Proving Temple's hypothesis for ¹A′, ³A′ and ³A″ in BeHeH⁵⁺ (isosceles triangle with apex angle 90°, R = 2 bohr)

Two electrons move in the continuum around fixed nuclei: He and H are each a distance R from Be, at an angle of 90°, where R = 2. In atomic units Ĥ = h₁ + h₂ + 1/r₁₂, with h = −∇²/2 − 2/r_He − 4/r_Be − 1/r_H. Energies omit the nuclear repulsion, 4/2 + 8/2 + 2/2.828 ≈ 6.707. The point group is Cs, with He at (1.46, 0, 0), Be at (−0.50, −0.39, 0) and H at (−0.90, 1.57, 0). In each of the sectors ¹A′ (totally symmetric), ³A′ and ³A″ (transforming like z), the levels are E₀ ≤ E₁ ≤ …, with each multiplet counted once. How much repulsion must a bound on E₁ keep for Temple's inequality to bound E₀?

Bounds are rounded outwards (lower ones and ρ down, upper ones up). Gaps and widths come from the printed numbers, and the gaps are rounded up.

For a normalized ψ of K symmetrized correlated Gaussians, λ = ⟨Ĥ⟩ is an upper bound and r = (Ĥ − λ)ψ is the residual. If λ < ρ ≤ E₁, then (Ĥ − E₀)(Ĥ − ρ) ≥ 0, which gives Temple's E₀ ≥ λ − ‖r‖²/(ρ − λ). Even with half its kinetic energy, h is certified to stay above −19.7. So with T the electrons' kinetic energy and any s > 0, Ĥ + c ≥ (T + s)/2 for c = 39.4 + s/2. Dividing the product by Ĥ + c discounts the residual's short wavelengths, and gives the weighted bound E₀ ≥ λ − μ(ρ + c)/(ρ − λ) for a certified μ ≥ 2⟨r|(T + s)⁻¹|r⟩. Both norms are rounded up far enough to cover the rounding of λ.

The states of h below −1.32 are counted by the eigenvalues above 1 of its Birman–Schwinger kernel. Expanding that in 1950 Sturmians, with a bound on the rest, shows that eigenvalue number 26 is at most 0.98, so there are only 25: 17×a′ + 8×a″. Gaussian orbitals |i⟩ approximate those, and 7×a′ + 2×a″ more, marked °, allow for correlation. Bounds on their residuals prove h ≥ Σ eᵢ|i⟩⟨i| − 1.32(1 − P), where P projects on all 34. These are the main ones used below, with their radius about the centre of charge, their mean inverse distance from each kind of centre (which shows where they sit) and their e:

orbital | √⟨r²⟩ | ⟨1/r_He⟩ | ⟨1/r_Be⟩ | ⟨1/r_H⟩ | e
1a′ | 0.764 | 0.50 | 4.00 | 0.50 | −9.505
2a′ | 1.42 | 1.78 | 0.66 | 0.40 | −4.525
3a′ | 1.41 | 0.53 | 0.93 | 0.87 | −3.665
1a″ | 1.36 | 0.50 | 1.03 | 0.47 | −3.419
4a′ | 1.4 | 1.02 | 0.99 | 0.43 | −3.255
5a′ | 1.8 | 0.43 | 1.04 | 0.42 | −3.173
6a′ | 2.0 | 0.41 | 0.69 | 1.04 | −2.482
2a″ | 2.0 | 0.67 | 0.58 | 0.38 | −2.336
3a″ | 2.2 | 0.41 | 0.55 | 0.54 | −2.119
8a′ | 2.5 | 0.57 | 0.48 | 0.35 | −2.107
9a′ | 2.6 | 0.39 | 0.53 | 0.45 | −1.947
4a″ | 2.8 | 0.35 | 0.52 | 0.34 | −1.833
8a″ | 3.6 | 0.37 | 0.36 | 0.27 | −1.355
18a′° | 2.1 | 0.88 | 0.79 | 0.55 | −1.123
10a″° | 1.8 | 0.54 | 1.61 | 0.44 | −0.170

Without repulsion a configuration has its bare energy, the sum of its e. A state with an electron outside P is only known to lie above −9.505 − 1.32 = −10.825, a ceiling on every bound from these orbitals. Bazley's projection restores part of the repulsion: by Cauchy–Schwarz, 1/r₁₂ is at least the operator that is (Q r₁₂ Q)⁻¹ on a set Q of configurations and 0 elsewhere, so that replacement lowers every level. A bound is set either by an eigenvalue of the matrix inside Q or by something left outside. Q starts from the lowest two configurations. Each later step adds the lowest one outside if that holds the bound down, and otherwise the one that gains most at that step. The first few give a certificate: with their bare energies D on a diagonal and a rounded matrix M ≥ Q r₁₂ Q, completing squares in D + M⁻¹ − x leaves as many negative ones as there are eigenvalues below x. That is done with the exact M⁻¹ and shown rounded, without terms under 0.0005, and rounding M and x can leave it a little below the table's row for the same configurations. The conclusions use each table's last row, and not these short certificates. Each table also shows how far below λ the two bounds on E₀ fall with that ρ, rounded up.

¹A′ has 24·25/2 (a′⊗a′) + 10·11/2 (a″⊗a″) = 355 configurations. With K = 128 (16 s), λ = −16.6647454, ‖r‖² = 1.26, s = 10, c = 44.4 and μ = 3.15×10⁻⁶.

added to Q | its bare energy | ρ set by | ρ | ρ − λ | Temple gap | weighted gap
nothing |  | 1a′ 2a′ | −14.030 | 2.6347454 | 0.479 | 0.0000364
(1a′)² | −9.505 − 9.505 = −19.010 | 1a′ 2a′ | −14.030 | 2.6347454 | 0.479 | 0.0000364
1a′ 2a′ | −9.505 − 4.525 = −14.030 | Q's matrix | −13.476 | 3.1887454 | 0.396 | 0.0000306
1a′ 4a′ | −9.505 − 3.255 = −12.760 | Q's matrix | −13.456 | 3.2087454 | 0.393 | 0.0000304
1a′ 8a′ | −9.505 − 2.107 = −11.612 | Q's matrix | −13.451 | 3.2137454 | 0.393 | 0.0000304
1a′ 18a′° | −9.505 − 1.123 = −10.628 | Q's matrix | −13.447 | 3.2177454 | 0.392 | 0.0000304
1a′ 6a′ | −9.505 − 2.482 = −11.987 | Q's matrix | −13.445 | 3.2197454 | 0.392 | 0.0000303
all 355 |  | Q's matrix | −13.425 | 3.2397454 | 0.389 | 0.0000302

Dropping the repulsion already gives ρ > λ. For the first three, with x = −13.457:

rows of M | rows of M⁻¹, to four decimals | diagonal of D + M⁻¹ − x
0.548  −0.069  −0.046 | 1.8432  0.0892  0.0849 | −3.7098
−0.069  1.817  −0.411 | 0.0892  0.5929  0.1732 | 0.0199
−0.046  −0.411  1.431 | 0.0849  0.1732  0.7513 | 1.4483

The quadratic form is about −3.710(v₁ − 0.024v₂ − 0.023v₃)² + 1.450(v₃ + 0.121v₂)² + 0.0009v₂². Outside Q nothing is below 1a′ 3a′ at −13.170, so E₁ ≥ −13.457, against the table's −13.456.

³A′ has 24·23/2 (a′⊗a′) + 10·9/2 (a″⊗a″) = 321 configurations. With K = 256 (47 s), λ = −13.427484, ‖r‖² = 0.938, s = 10, c = 44.4 and μ = 5.64×10⁻⁶.

added to Q | its bare energy | ρ set by | ρ | ρ − λ | Temple gap | weighted gap
nothing |  | 1a′ 3a′ | −13.170 | 0.257484 | 3.65 | 0.000685
1a′ 2a′ | −9.505 − 4.525 = −14.030 | 1a′ 3a′ | −13.170 | 0.257484 | 3.65 | 0.000685
1a′ 3a′ | −9.505 − 3.665 = −13.170 | 1a′ 4a′ | −12.760 | 0.667484 | 1.41 | 0.000268
1a′ 4a′ | −9.505 − 3.255 = −12.760 | 1a′ 5a′ | −12.678 | 0.749484 | 1.26 | 0.000239
1a′ 5a′ | −9.505 − 3.173 = −12.678 | Q's matrix | −12.483 | 0.944484 | 0.994 | 0.000191
1a′ 6a′ | −9.505 − 2.482 = −11.987 | Q's matrix | −12.468 | 0.959484 | 0.978 | 0.000188
1a′ 9a′ | −9.505 − 1.947 = −11.452 | Q's matrix | −12.459 | 0.968484 | 0.969 | 0.000187
all 321 |  | Q's matrix | −12.421 | 1.006484 | 0.932 | 0.000180

Dropping the repulsion already gives ρ > λ. For the first three, with x = −12.483:

rows of M | rows of M⁻¹, to four decimals | diagonal of D + M⁻¹ − x
1.834  −0.097  −0.382 | 0.5771  0.0287  0.1457 | −0.9699
−0.097  1.459  0.097 | 0.0287  0.6898  −0.0375 | 0.0028
−0.382  0.097  1.494 | 0.1457  −0.0375  0.7090 | 0.4320

The quadratic form is about −0.970(v₁ − 0.030v₂ − 0.150v₃)² + 0.454(v₃ − 0.073v₂)² + 0.0012v₂². Outside Q nothing is below 1a′ 5a′ at −12.678, so E₁ ≥ −12.678.

³A″ has 24·10 (a′⊗a″) = 240 configurations. With K = 256 (52 s), λ = −12.06604, ‖r‖² = 1.41, s = 10, c = 44.4 and μ = 5.13×10⁻⁵.

added to Q | its bare energy | ρ set by | ρ | ρ − λ | Temple gap | weighted gap
nothing |  | 1a′ 2a″ | −11.841 | 0.22504 | 6.27 | 0.00743
1a′ 1a″ | −9.505 − 3.419 = −12.924 | 1a′ 2a″ | −11.841 | 0.22504 | 6.27 | 0.00743
1a′ 2a″ | −9.505 − 2.336 = −11.841 | 1a′ 3a″ | −11.624 | 0.44204 | 3.19 | 0.00381
1a′ 3a″ | −9.505 − 2.119 = −11.624 | Q's matrix | −11.353 | 0.71304 | 1.98 | 0.00238
1a′ 8a″ | −9.505 − 1.355 = −10.860 | Q's matrix | −11.343 | 0.72304 | 1.96 | 0.00235
1a′ 10a″° | −9.505 − 0.170 = −9.675 | 1a′ 4a″ | −11.338 | 0.72804 | 1.94 | 0.00233
1a′ 4a″ | −9.505 − 1.833 = −11.338 | Q's matrix | −11.330 | 0.73604 | 1.92 | 0.00231
all 240 |  | Q's matrix | −11.313 | 0.75304 | 1.88 | 0.00226

Dropping the repulsion already gives ρ > λ. For the first three, with x = −11.354:

rows of M | rows of M⁻¹, to four decimals | diagonal of D + M⁻¹ − x
1.305  −0.252  −0.113 | 0.7877  0.0925  0.0411 | −0.7823
−0.252  2.142  0.009 | 0.0925  0.4777  0.0029 | −0.0093
−0.113  0.009  2.147 | 0.0411  0.0029  0.4679 | 0.1979

The quadratic form is about −0.782(v₁ − 0.118v₂ − 0.052v₃)² + 0.200(v₃ + 0.039v₂)² + 0.0014v₂². Outside Q nothing is below 1a′ 4a″ at −11.338, so E₁ ≥ −11.354, against the table's −11.353.

Below, E₀ is enclosed by λ and the smallest gap. Separate Ritz calculations bound E₁ from above. The width of E₀'s enclosure is given relative to the ionization energy (the ion's ground energy, from a separate trial function, less this level's upper bound: −9.503 + 16.664 = 7.161 for ¹A′, −9.503 + 13.427 = 3.924 for ³A′, −9.503 + 12.066 = 2.563 for ³A″).

sector | leading configurations of E₀ → E₁ (uncertified) | E₀ | width | E₁ | E₁ − E₀
¹A′ | (1a′)² (98%) → 1a′ 2a′ (97%) | [−16.6647756, −16.6647454] | 0.00042% | [−13.425, −13.401] | [3.239, 3.264]
³A′ | 1a′ 2a′ (98%) → 1a′ 3a′ (94%) | [−13.427664, −13.427484] | 0.0046% | [−12.421, −12.401] | [1.006, 1.027]
³A″ | 1a′ 1a″ (95%) → 1a′ 2a″ (93%) | [−12.06830, −12.06604] | 0.088% | [−11.313, −11.294] | [0.753, 0.775]

The second Ritz value of ψ's Gaussians, −13.324 in ¹A′ and −12.371 in ³A′, is above E₁ and would be a false ρ. The lowest triplet is ³A′, as the same methods give ³A″ ≥ −12.06830.